Checking a proposed bound for six Majorana fermions with seven couplings

The γᵢ are Hermitian, with γᵢγⱼ + γⱼγᵢ = 2δᵢⱼ, and act on 8 states, of both fermion parities. A string is a Hermitian product such as iγ₁γ₂, and squares to 1. A bound on the lowest eigenvalue E₀ is claimed by adding the numbered lines. Is the proof sound, and is the claim true?
  (a) H = 2iγ₁γ₆ + 3iγ₂γ₄ − 2iγ₂γ₅ + iγ₃γ₅ + 3iγ₃γ₆ + 3iγ₅γ₆ + 3γ₂γ₃γ₅γ₆
    (1) 3iγ₂γ₄ + 3γ₂γ₃γ₅γ₆ ≥ −3√2, as these anticommute
    (2) −2iγ₂γ₅ + iγ₃γ₅ ≥ −2, as when one string is ±1 the rest have mean 0
    (3) 2iγ₁γ₆ + 3iγ₃γ₆ + 3iγ₅γ₆ ≥ −3, as when one string is ±1 the rest have mean 0
    Claim: E₀ ≥ −5 − 3√2
  (b) H = −2iγ₁γ₆ + 3iγ₂γ₄ − 2iγ₂γ₅ + 2iγ₃γ₅ + 2iγ₃γ₆ − iγ₅γ₆ + 2γ₂γ₃γ₅γ₆
    (1) 3iγ₂γ₄ − 2iγ₂γ₅ ≥ −3, as when one string is ±1 the rest have mean 0
    (2) 2iγ₃γ₅ + 2iγ₃γ₆ − iγ₅γ₆ ≥ −2, as when one string is ±1 the rest have mean 0
    (3) −2iγ₁γ₆ + 2γ₂γ₃γ₅γ₆ ≥ −2, as when one string is ±1 the rest have mean 0
    Claim: E₀ ≥ −7
  (c) H = 2iγ₁γ₆ + iγ₂γ₄ + 2iγ₂γ₅ − iγ₃γ₅ + 2iγ₃γ₆ − 2iγ₅γ₆ − γ₂γ₃γ₅γ₆
    (1) −γ₂γ₃γ₅γ₆ ≥ −1
    (2) iγ₂γ₄ + 2iγ₂γ₅ − iγ₃γ₅ ≥ −√6, as these anticommute
    (3) 2iγ₁γ₆ + 2iγ₃γ₆ − 2iγ₅γ₆ ≥ −2√3, as these anticommute
    Claim: E₀ ≥ −1 − 2√3 − √6

Proved bounds are rounded outwards (lower ones down, upper ones up). Percentages come from the rounded numbers as printed.

(a) Line by line:
(1) (3iγ₂γ₄ + 3γ₂γ₃γ₅γ₆)² = 18, so the minimum is −3√2.
(2) (−2iγ₂γ₅ + iγ₃γ₅)² = 5, so the minimum is −√5, not −2. It is reached where no one string is ±1.
(3) (2iγ₁γ₆ + 3iγ₃γ₆ + 3iγ₅γ₆)² = 22, so the minimum is −√22, not −3. It is reached where no one string is ±1.
The left sides add up to H. With lines (2) and (3) corrected, the argument proves only E₀ ≥ −3√2 − √5 − √22 ≥ −11.1692, against the claimed −5 − 3√2 ≈ −9.2426.

For an upper bound, start from the uniform mixture with iγ₂γ₅ = 1, iγ₃γ₆ = −1. With c = cos θ and s = sin θ, U = exp(iθG/2) has U†PU = cP + i·sPG if P anticommutes with G. Apply U in turn for
  G = iγ₃γ₅, c₁ = 15/17, s₁ = 8/17
  G = γ₃γ₄γ₅γ₆, c₂ = 15/17, s₂ = 8/17
  G = iγ₁γ₃, c₃ = 24/25, s₃ = −7/25
Only products of the fixed strings have nonzero means in the starting state, so ⟨iγ₁γ₆⟩ = c₁s₃ = −21/85, ⟨iγ₂γ₄⟩ = −s₂ = −8/17, ⟨iγ₂γ₅⟩ = c₁c₂ = 225/289, ⟨iγ₃γ₅⟩ = 0, ⟨iγ₃γ₆⟩ = −c₁c₃ = −72/85, ⟨iγ₅γ₆⟩ = −s₁ = −8/17, ⟨γ₂γ₃γ₅γ₆⟩ = −c₂c₃ = −72/85. This gives ⟨H⟩ = 2·(−21/85) + 3·(−8/17) − 2·(225/289) + 3·(−72/85) + 3·(−8/17) + 3·(−72/85) ≤ −9.9570. That is below the claimed bound, so the claim is false.

Hence −11.1692 ≤ E₀ ≤ −9.9570, a gap of 12% of the trial energy's depth below the spectrum's mean (at 0). Numerically (uncertified) E₀ ≈ −10.3534, so the lower bound has 67% of the slack.

(b) Line by line:
(1) (3iγ₂γ₄ − 2iγ₂γ₅)² = 13, so the minimum is −√13, not −3. It is reached where no one string is ±1.
(2) (2iγ₃γ₅ + 2iγ₃γ₆ − iγ₅γ₆)² = 9, so the minimum is −3, not −2. It is reached where no one string is ±1.
(3) (−2iγ₁γ₆ + 2γ₂γ₃γ₅γ₆)² = 8, so the minimum is −2√2, not −2. It is reached where no one string is ±1.
The left sides add up to H. With lines (1), (2) and (3) corrected, the argument proves only E₀ ≥ −√13 − 3 − 2√2 = −3 − 2√2 − √13 ≥ −9.4340, against the claimed −7.

For an upper bound, start from the state with iγ₂γ₄ = iγ₃γ₅ = −1, iγ₁γ₆ = 1. Apply U in turn for
  G = iγ₁γ₃, c₁ = 15/17, s₁ = −8/17
  G = iγ₄γ₅, c₂ = 15/17, s₂ = −8/17
  G = γ₁γ₂γ₃γ₅, c₃ = 12/13, s₃ = −5/13
  G = iγ₃γ₆, c₄ = 24/25, s₄ = 7/25
Then ⟨iγ₁γ₆⟩ = c₁c₃c₄ + s₁s₂s₃c₄ = 13152/18785, ⟨iγ₂γ₄⟩ = −c₂c₃ = −180/221, ⟨iγ₂γ₅⟩ = −s₂ = 8/17, ⟨iγ₃γ₅⟩ = −c₁c₂c₄ = −216/289, ⟨iγ₃γ₆⟩ = s₁c₃ − c₁s₂s₃ = −2232/3757, ⟨iγ₅γ₆⟩ = c₁c₂s₄ = 63/289, ⟨γ₂γ₃γ₅γ₆⟩ = −s₁s₂c₃ + c₁s₃ = −2043/3757. This gives ⟨H⟩ = −2·(13152/18785) + 3·(−180/221) − 2·(8/17) + 2·(−216/289) + 2·(−2232/3757) − 63/289 + 2·(−2043/3757) ≤ −8.7734. That is below the claimed bound, so the claim is false.

Hence −9.4340 ≤ E₀ ≤ −8.7734, a gap of 7.5% of the trial energy's depth below the spectrum's mean (at 0). Numerically E₀ ≈ −8.8168, so the lower bound has 93% of the slack.

(c) Line by line:
(1) (−γ₂γ₃γ₅γ₆)² = 1, so the minimum is −1.
(2) iγ₂γ₄ and iγ₃γ₅ commute, and leave the cross term 2(iγ₂γ₄)(−iγ₃γ₅) = −2γ₂γ₃γ₄γ₅. The square is 6 − 2γ₂γ₃γ₄γ₅, so the minimum is −2√2, not −√6.
(3) (2iγ₁γ₆ + 2iγ₃γ₆ − 2iγ₅γ₆)² = 12, so the minimum is −2√3.
The left sides add up to H. With line (2) corrected, the argument proves only E₀ ≥ −1 − 2√2 − 2√3 ≥ −7.2926, against the claimed −1 − 2√3 − √6 ≈ −6.9136.

For an upper bound, start from the uniform mixture with iγ₂γ₅ = iγ₁γ₆ = −1. Apply U in turn for
  G = iγ₁γ₃, c₁ = 3/5, s₁ = 4/5
  G = iγ₂γ₆, c₂ = 12/13, s₂ = 5/13
  G = iγ₂γ₃, c₃ = 24/25, s₃ = −7/25
  G = iγ₄γ₅, c₄ = 24/25, s₄ = −7/25
Then ⟨iγ₁γ₆⟩ = −c₁c₂ = −36/65, ⟨iγ₂γ₄⟩ = c₂c₃s₄ = −2016/8125, ⟨iγ₂γ₅⟩ = −c₂c₃c₄ = −6912/8125, ⟨iγ₃γ₅⟩ = −c₂s₃c₄ = 2016/8125, ⟨iγ₃γ₆⟩ = −s₁c₂c₃ = −1152/1625, ⟨iγ₅γ₆⟩ = s₂c₄ = 24/65, ⟨γ₂γ₃γ₅γ₆⟩ = s₁c₄ = 96/125. This gives ⟨H⟩ = 2·(−36/65) − 2016/8125 + 2·(−6912/8125) − 2016/8125 + 2·(−1152/1625) − 2·(24/65) − 96/125 ≤ −6.2296. That does not contradict the claim.

On any set of mutually anticommuting strings P, Σ⟨P⟩² ≤ 1, because the operator Σ⟨P⟩P has the mean Σ⟨P⟩² and squares to that same number. These inequalities can be added with weights. The weighted sets
  1 × {iγ₂γ₄, iγ₂γ₅}
  5 × {iγ₂γ₅, iγ₃γ₅, iγ₅γ₆}
  7 × {iγ₁γ₆, iγ₃γ₆, iγ₅γ₆}
  3 × {iγ₂γ₄, γ₂γ₃γ₅γ₆}
add up to 7⟨iγ₁γ₆⟩² + 4⟨iγ₂γ₄⟩² + 6⟨iγ₂γ₅⟩² + 5⟨iγ₃γ₅⟩² + 7⟨iγ₃γ₆⟩² + 12⟨iγ₅γ₆⟩² + 3⟨γ₂γ₃γ₅γ₆⟩² ≤ 16. By Cauchy–Schwarz, with each squared coupling divided by its coefficient in that sum,
  ⟨H⟩² ≤ 16·(4/7 + 1/4 + 4/6 + 1/5 + 4/7 + 4/12 + 1/3) = 4916/105,
so E₀ ≥ −6.8425. The claim is true, though its proof was not sound.

Hence −6.8425 ≤ E₀ ≤ −6.2296, a gap of 9.8% of the trial energy's depth below the spectrum's mean (at 0). Numerically E₀ ≈ −6.5345, so the lower bound has 50% of the slack.